Bounding an observable with 2-RDM conditions: 8 electrons in 6 orbitals of peroxynitrous acid with its O1–O2–N–O4 dihedral at 150°

Peroxynitrous acid (HNO₃, SMILES OON=O, with its heavy atoms numbered from the left), turned about its O2–N bond so that the dihedral O1–O2–N–O4 is 150° (from 0°). Bond lengths in Å: O1–O2 1.56; O2–N 1.21. We keep 8 electrons in 6 localized RHF/6-31G orbitals, and freeze the other 24. Filled in the mean field: 1 = σ(O2–N), 2 = σ(O1–O2), 3 = sp(N), 4 = p(O2). Empty: 5 = σ*(O1–O2), 6 = σ*(O2–N).

H = Σ h_pq E_pq + ½ Σ (pq|rs)(E_pq E_rs − δ_qr E_ps), where E_pq = a_p†a_q + b_p†b_q, and a and b annihilate up and down electrons. Our bounds are for this finite model, defined by these rounded integrals, with h_pq = h_qp, (pq|rs) = (qp|rs) = (rs|pq) and all others zero. Repulsion integrals under 12 were replaced by their mean field. All energies are in millihartree.
h11 = −5571, h22 = −4269, h33 = −3861, h44 = −4477, h55 = −3376, h66 = −3960, h12 = −244, h13 = −188, h14 = 26, h15 = 12, h16 = −290, h23 = −144, h24 = −16, h25 = 855, h26 = −94, h34 = 54, h35 = −21, h36 = 250, h45 = −12, h56 = 68
(11|11) = 906, (11|22) = 517, (11|33) = 532, (11|44) = 658, (11|55) = 456, (11|66) = 798, (22|22) = 685, (22|33) = 311, (22|44) = 566, (22|55) = 641, (22|66) = 480, (33|33) = 821, (33|44) = 367, (33|55) = 285, (33|66) = 572, (44|44) = 739, (44|55) = 499, (44|66) = 605, (55|55) = 677, (55|66) = 430, (66|66) = 772
(12|12) = 33, (13|13) = 23, (14|14) = 62, (15|15) = 25, (16|16) = 202, (24|24) = 37, (25|25) = 218, (26|26) = 22, (36|36) = 41, (45|45) = 22, (46|46) = 30, (56|56) = 19
(11|12) = 28, (11|15) = 24, (11|16) = 47, (11|23) = 22, (11|25) = −176, (11|26) = 36, (11|36) = −52, (22|12) = 38, (22|15) = −32, (22|16) = 117, (22|25) = −66, (22|35) = −29, (22|36) = −37, (33|13) = 26, (33|14) = −12, (33|16) = −126, (33|25) = −57, (33|26) = 23, (33|35) = 59, (33|56) = −12, (44|12) = 29, (44|16) = 144, (44|23) = 16, (44|25) = −186, (44|36) = −45, (44|45) = 12, (44|56) = 19, (55|12) = 17, (55|15) = −28, (55|16) = 102, (55|25) = 29, (55|35) = −37, (55|36) = −31, (66|12) = 15, (66|15) = 24, (66|23) = 18, (66|25) = −159, (66|26) = 26, (66|35) = 16, (66|36) = −30
(12|15) = −23, (12|16) = 22, (12|25) = −27, (12|26) = 19, (12|56) = −18, (13|16) = −17, (13|36) = −22, (14|24) = 21, (14|46) = 31, (15|26) = −14, (15|56) = 16, (16|25) = −66, (16|35) = −23, (16|36) = −22, (16|56) = 16, (23|25) = −19, (24|45) = −26, (25|35) = −12, (25|36) = 16, (25|45) = −12, (26|56) = −17

We want two-sided bounds on A = n1, the number of electrons in σ(O2–N), in the lowest singlet. Which conditions matter for it? The variational 2-RDM (two-electron reduced density matrix) lower bound, or bootstrap, is a semidefinite program. Its unknowns are the one- and two-body moments (expectation values), and it minimizes ⟨H⟩ under conditions that the true state meets. The moments that it finds, the minimizer, need not be those of any state. They can be taken real, and averaged over spin rotations. We start with the sum rules ⟨N⟩ = 8, ⟨E_pq N⟩ = 8⟨E_pq⟩ and ⟨S²⟩ = 0, and with ⟨O†O⟩ ≥ 0 for every O that removes two electrons (the P condition), adds two (Q) or moves one (G). To bound A, we minimize ⟨A⟩ or ⟨−A⟩ instead, with the ceiling ⟨H⟩ ≤ −21773.77, which is just above the energy of the trial state. At each step we try further conditions, going on to larger ones, up to a limit, if none gains much. We shortlist them by their results, and from that list keep the cheapest that narrows the range at least nine tenths as much as the best. Tables also give the gain in the energy bound.

For orbital 1, say, α1 = a1†a1, β1 = b1†b1, α1′ = 1 − α1, n1 = E11, m1 = 2 − n1, S1 is its spin, and z1, s1 and d1 project on zero, single and double occupation. A configuration lists the number of electrons in each orbital. We compare with a trial state, here the lowest singlet eigenvector, at −21773.776. Its main configurations, with their weights rounded down, are 222200 95.7%, 202220 3.0%, 022202 0.44%, 112211 0.16%, 211220 0.09%, 212210 0.08%. Numbers are computed in floating point unless they are called proved. Proved bounds are rounded outwards. Unproved energies and gains can be off by 1 in their last digit, as we round them so that they add up. Working uses the printed numbers, an expectation value given without working uses the unrounded moments, and a 0 may be a small number rounded.

The trial state has ⟨A⟩ = 1.98780. Adding λA to H, made Hermitian, would change its energy by λ⟨A⟩ − ½χλ² to second order, with χ = 0.0153 per hartree. So actual states with a small extra energy g can shift ⟨A⟩ by about √(2χg). P, Q and G bound the energy by −21776.122, which is g = 2.352 below the ceiling, and that suggests a range of ±0.00848. Diagonalizing H + λA for all λ shows that actual singlet states within that g shift it by −0.01002 and +0.00698 at most.

Step 1. The range is 1.97643 to 1.99400, a width of 0.01757. We always look at the end that is further from the trial state's value. Here that is the lower end, the minimizer of ⟨A⟩. We show a few of the moments, rounded, in units of 10⁻⁴. We mostly pick ones that differ a lot from the trial state's, or that A or a test below depends on.
moment | meaning | trial state | minimizer
d6 | σ*(O2–N) doubly occupied | 59 | 119
m1 | holes in σ(O2–N) | 122 | 236
n1 | electrons in σ(O2–N) | 19878 | 19764
n6 | electrons in σ*(O2–N) | 144 | 266
m1n6 | holes in σ(O2–N) times electrons in σ*(O2–N) | 215 | 439
E31 | an electron from σ(O2–N) to sp(N) | 32 | 61
E61² | a pair from σ(O2–N) to σ*(O2–N) | −1350 | −1911
Against the trial state, the minimizer changes the terms of H that move no electrons by +20.24. Among the others, it saves most on moving a pair from σ(O2–N) to σ*(O2–N) (−11.35).
With K = n5 + n6 electrons excited, ⟨K(K − 1)⟩/⟨K⟩ would be 1 for double excitations alone. It is 1.01 in the trial state and 1.21 in the minimizer, whose excitations come in larger bunches.

In the first two steps we search separately for broken equations ⟨[H, E_pq]⟩ = 0, and may reserve a numbered test for one of them, even if other kinds of test promise more. To find the other numbered tests, we scan thousands of simple inequalities at the minimizer, and pick a few that it breaks, favouring short ones with a large estimated gain.

(1) An eigenstate's energy doesn't change to first order when sp(N) is rotated into σ(O2–N), so ⟨[H, E13]⟩ = 0. We write out the commutator's largest terms, with the moments as plain numbers, and add the others last.
⟨[H, E13]⟩ = ⟨161 E61E63 − 726 E31 + 22 E61² − 162 m1 − 66 E52E63 + 226 E31n6 − 16 E61E52 + …⟩ = 161(0.0423) − 726(0.0061) + 22(−0.1911) − 162(0.0236) − 66(−0.0446) + 226(0.0122) − 16(0.0885) + (−1.08) ≈ −2.44, which is impossible.

Erdahl's T2 condition is ⟨O†O + OO†⟩ ≥ 0 for any sum O of products of a creator followed by two annihilators. The three-body terms cancel.
(2) This tests the amplitude for moving two electrons from σ(O2–N) and σ*(O1–O2) to σ(O1–O2) and σ*(O2–N) with the T2 operators u = E56a1, v = E21a1 and w = E23a1, writing (u,v) for ⟨u†v + vu†⟩.
(u,u) = ⟨n6 + ½ m1n5 − ½ m1n6 − ½ n5n6 − 2 S5·S6⟩ = 266 + ½(119) − ½(439) − ½(152) − 2(−11) = 52
(v,v) = ⟨½ m2 + z1 − ½ m1m2⟩ = ½(689) + 96 − ½(90) = 395.5
(w,w) = ⟨m2 − ½ m1m2 + ½ m1m3 − ½ m2m3 − 2 S2·S3⟩ = 689 − ½(90) + ½(30) − ½(35) − 2(−11) = 663.5
(u,v) = ⟨½ E21E65⟩ = ½(305) = 152.5
(u,w) = ⟨E23E65⟩ = −115
(v,w) = ⟨−½ E31m1 + ½ E32E21⟩ = −½(41) + ½(9) = −16
For O = 6u − 2v + w, (O,O) = 36(52) + 4(395.5) + 663.5 − 24(152.5) + 12(−115) − 4(−16) = −858.5, which is impossible. The trial state gives 1293.

(3) W = 3 S1·S6 − 5 S2·S6 vanishes unless σ*(O2–N) has an unpaired electron. If only orbital 1 has one too, W ≥ −9/4, and if only 2 has, W ≥ −5/4. If both have, W is −½ in the quartet and −3 or 4 in the doublets. So W ≥ −3 s6.
⟨3 s6 + 3 S1·S6 − 5 S2·S6⟩ = 3(29) + 3(−18) − 5(12) = −27, which is impossible. The trial state gives 18.8.

T1 is like T2, but for products of three annihilators. Braces limit O to some orbitals. Three sets in braces give the orbitals for each of O's three factors. We can ask that a few orbitals have a positive reduced density matrix, with only the electron numbers and spins that the other orbitals can complete. Its higher moments are new unknowns, shared with any other condition on those orbitals. The Brillouin conditions are ⟨[H, E_pq]⟩ = 0, which holds in any eigenstate.
A condition's cost is its number of Lagrange multipliers: one for an equation or inequality, and r(r + 1)/2 for each spin block with r rows, which makes 2034 for P, Q and G.
To search for good orbitals for a type of condition, we estimate the gains of many choices for the end that we look at, solve with up to three of the most promising, and list the best for that end. Other candidates may just take the orbitals of a numbered test. In all we solve with 13 conditions, and list 7.
condition | cost | energy gain | least ⟨A⟩ | greatest ⟨A⟩ | width
(1) alone | 1 | 0.000 | 1.97706 | 1.99385 | 0.01679
(3) alone | 1 | 0.017 | 1.97650 | 1.99400 | 0.01750
Brillouin conditions | 15 | 0.000 | 1.97735 | 1.99373 | 0.01638
T2 on {2,5}†{1}{1,3,6} | 65 | 0.056 | 1.97676 | 1.99400 | 0.01724
density matrix of {1,2,6} | 91 | 0.279 | 1.97719 | 1.99373 | 0.01654
T1 on {1,2,5,6} | 220 | 0.212 | 1.97768 | 1.99396 | 0.01628
T2 on {1,2,5,6}†{6}{1,2,3,6} | 484 | 0.563 | 1.97870 | 1.99368 | 0.01498
The Brillouin conditions close 0% of the energy gap, and 7% of the range. We keep T2 on {1,2,5,6}†{6}{1,2,3,6}.

Step 2. We look at the lower end, the minimizer of ⟨A⟩.
moment | meaning | trial state | minimizer
m1 | holes in σ(O2–N) | 122 | 213
n1 | electrons in σ(O2–N) | 19878 | 19787
n6 | electrons in σ*(O2–N) | 144 | 250
E61² | a pair from σ(O2–N) to σ*(O2–N) | −1350 | −1796
E51E62 | electrons from σ(O2–N) to σ*(O1–O2) and from σ(O1–O2) to σ*(O2–N) | −64 | 119

T2′ extends T2 by letting each of its two squares add its own single annihilators, on any of the same orbitals, to O. Doublet or quartet limits O to that spin. The stability condition is ⟨[O†, [H, O]]⟩ ≥ 0 for every combination O of the E_pq, which keeps N and S and so can't lower the energy.
We solve with 13 conditions, and list 6.
condition | cost | energy gain | least ⟨A⟩ | greatest ⟨A⟩ | width
Brillouin conditions | 15 | 0.020 | 1.97944 | 1.99343 | 0.01399
T1 on {1,2,5,6} | 220 | 0.073 | 1.97905 | 1.99365 | 0.01460
density matrix of {1,2,5,6} | 507 | 1.053 | 1.98212 | 1.99179 | 0.00967
stability condition | 666 | 0.000 | 1.97870 | 1.99368 | 0.01498
doublet T1 on {1,3,6}{1,2,5,6}{2,3,5,6} | 741 | 0.392 | 1.98002 | 1.99325 | 0.01323
T2′ on {1,2,5,6}†{2,5}{5,6} | 744 | 0.193 | 1.97933 | 1.99349 | 0.01416
We keep the density matrix of {1,2,5,6}.

Step 3. We look at the lower end, the minimizer of ⟨A⟩. The unit is now 10⁻⁵.
moment | meaning | trial state | minimizer
m1 | holes in σ(O2–N) | 1220 | 1788
n1 | electrons in σ(O2–N) | 198780 | 198212
n6 | electrons in σ*(O2–N) | 1444 | 2042
z4 | p(O2) empty | 46 | 70
E61² | a pair from σ(O2–N) to σ*(O2–N) | −13498 | −16373

(4) This tests the amplitude for moving an electron from σ(O1–O2) to p(O2) with the T2 operators u = b4†a4a5 and v = b2†a4a5.
(u,u) = ⟨α4β4′α5 + α4′β4α5′⟩ = ⟨½ m4 − z4 + ⅔ S4·S5⟩ = ½(245) − 70 + ⅔(−49) ≈ 19.8
(v,v) = ⟨β2′α4α5 + β2α4′α5′⟩ = ⟨½ m4 − ¼ m2m4 + ¼ m2n5 − ¼ m4n5 + ⅓ S2·S4 + ⅓ S2·S5 + ⅓ S4·S5⟩ = ½(245) − ¼(74) + ¼(13150) − ¼(413) + ⅓(−50) + ⅓(−200) + ⅓(−49) ≈ 3189
(u,v) = ⟨b4†b2α4′ − b4†b2α5⟩ = ⟨½ m4E42 − ⅓ E42n5 − ⅙ E52E45⟩ = ½(64) − ⅓(1456) − ⅙(−786) ≈ −322
For O = 10u + v, (O,O) = 100(19.8) + 3189 + 20(−322) = −1271, which is impossible. The trial state gives 92.

We solve with 20 conditions, and list 10. From a long list like this one we also drop some at random, but never the best of all for that end.
condition | cost | energy gain | least ⟨A⟩ | greatest ⟨A⟩ | width
(4) alone | 1 | 0.026 | 1.98223 | 1.99173 | 0.00950
(4) with any coefficients | 3 | 0.026 | 1.98223 | 1.99173 | 0.00950
Brillouin conditions | 15 | 0.008 | 1.98256 | 1.99158 | 0.00902
density matrix of {1,3,5,6} | 507 | 0.302 | 1.98361 | 1.99099 | 0.00738
T1 on {1,2,3,4,5} | 875 | 0.056 | 1.98236 | 1.99165 | 0.00929
T2 on {1,2,3,4,5}†{5}{1,2,3,4} | 1030 | 0.062 | 1.98238 | 1.99163 | 0.00925
T2′ on {3,4,5,6}†{2,5}{3,4} | 1039 | 0.040 | 1.98228 | 1.99168 | 0.00940
quartet T2 on {1,2,3,4,5,6}†{1,3,5,6}{2,3,5,6} | 1830 | 0.351 | 1.98386 | 1.99080 | 0.00694
T2 on {1,2,3,4,5,6}†{1,3}{3,5,6} | 2676 | 0.082 | 1.98251 | 1.99159 | 0.00908
all of T1 | 2695 | 0.347 | 1.98383 | 1.99080 | 0.00697
We keep quartet T2 on {1,2,3,4,5,6}†{1,3,5,6}{2,3,5,6}.

Step 4. We look at the lower end, the minimizer of ⟨A⟩. The unit is now 10⁻⁴.
moment | meaning | trial state | minimizer
m1 | holes in σ(O2–N) | 122 | 161
n1 | electrons in σ(O2–N) | 19878 | 19839
n6 | electrons in σ*(O2–N) | 144 | 187
z4 | p(O2) empty | 5 | 6
E61² | a pair from σ(O2–N) to σ*(O2–N) | −1350 | −1560

(5) This tests the amplitude for moving an electron from σ(O1–O2) to p(O2) with the T2 operators u = b4†a4a5, v = b2†a4a5 and w = b4†a2a5.
(u,u) = ⟨α4β4′α5 + α4′β4α5′⟩ = ⟨½ m4 − z4 + ⅔ S4·S5⟩ = ½(22) − 6 + ⅔(−3) = 3
(v,v) = ⟨β2′α4α5 + β2α4′α5′⟩ = ⟨½ m4 − ¼ m2m4 + ¼ m2n5 − ¼ m4n5 + ⅓ S2·S4 + ⅓ S2·S5 + ⅓ S4·S5⟩ = ½(22) − ¼(10) + ¼(1304) − ¼(38) + ⅓(−5) + ⅓(−20) + ⅓(−3) ≈ 316
(w,w) = ⟨α2β4′α5 + α2′β4α5′⟩ = ⟨½ m2 − ¼ m2m4 − ¼ m2n5 + ¼ m4n5 + ⅓ S2·S4 + ⅓ S2·S5 + ⅓ S4·S5⟩ = ½(670) − ¼(10) − ¼(1304) + ¼(38) + ⅓(−5) + ⅓(−20) + ⅓(−3) ≈ 6.7
(u,v) = ⟨b4†b2α4′ − b4†b2α5⟩ = ⟨½ m4E42 − ⅓ E42n5 − ⅙ E52E45⟩ = ½(6) − ⅓(146) − ⅙(−76) = −33
(u,w) = ⟨−a4†a2 + a4†a2β4′ + a4†a2α5⟩ = ⟨−½ E42 + ½ m4E42 + ⅙ E42n5 − ⅙ E52E45⟩ = −½(74) + ½(6) + ⅙(146) − ⅙(−76) = 3
(v,w) = ⟨−a4†b4†b2a2⟩ = ⟨−½ E42²⟩ = −½(61) = −30.5
For O = 9u + v + w, (O,O) = 81(3) + 316 + 6.7 + 18(−33) + 18(3) + 2(−30.5) ≈ −35, which is impossible. The trial state gives 5.5.

We solve with 16 conditions, and list 10.
condition | cost | energy gain | least ⟨A⟩ | greatest ⟨A⟩ | width
Brillouin conditions | 15 | 0.012 | 1.98416 | 1.99061 | 0.00645
T2 on {2,4}†{5}{2,4} | 46 | 0.013 | 1.98393 | 1.99076 | 0.00683
density matrix of {3,4,5} | 91 | 0.035 | 1.98402 | 1.99065 | 0.00663
density matrix of {2,4,5} | 91 | 0.022 | 1.98396 | 1.99072 | 0.00676
T2′ on {2,4,6}†{4}{2,5} | 231 | 0.012 | 1.98392 | 1.99076 | 0.00684
stability condition | 666 | 0.000 | 1.98386 | 1.99080 | 0.00694
density matrices of {1,2,4,5} and {2,4,5,6} | 1014 | 0.141 | 1.98469 | 1.99021 | 0.00552
all of T1 | 2695 | 0.118 | 1.98453 | 1.99032 | 0.00579
quartet T2 on {2,3,4,5,6}†{1,3,4,5,6}{2,3,4,5,6} | 2850 | 0.131 | 1.98460 | 1.99024 | 0.00564
T2 on {1,2,3,4,5} | 9150 | 0.075 | 1.98424 | 1.99048 | 0.00624
We keep the density matrices of {1,2,4,5} and {2,4,5,6}.

For comparison, we add whole conditions to P, Q and G in place of ours.
condition | cost | energy gap | width | width with the Brillouin conditions too
all of T1 | 2695 | 0.915 | 0.01069 | 0.01006
all of T2′ | 30201 | 0.024 | 0.00192 | 0.00182

For the conditions that we kept, the Lagrange multipliers write A and −A as constants plus terms with nonnegative expectation values (sum-of-squares certificates, too long to print). Rounding them and the trial state, checking in exact arithmetic and rounding the result outwards proves 1.98468 ≤ ⟨A⟩ ≤ 1.99022.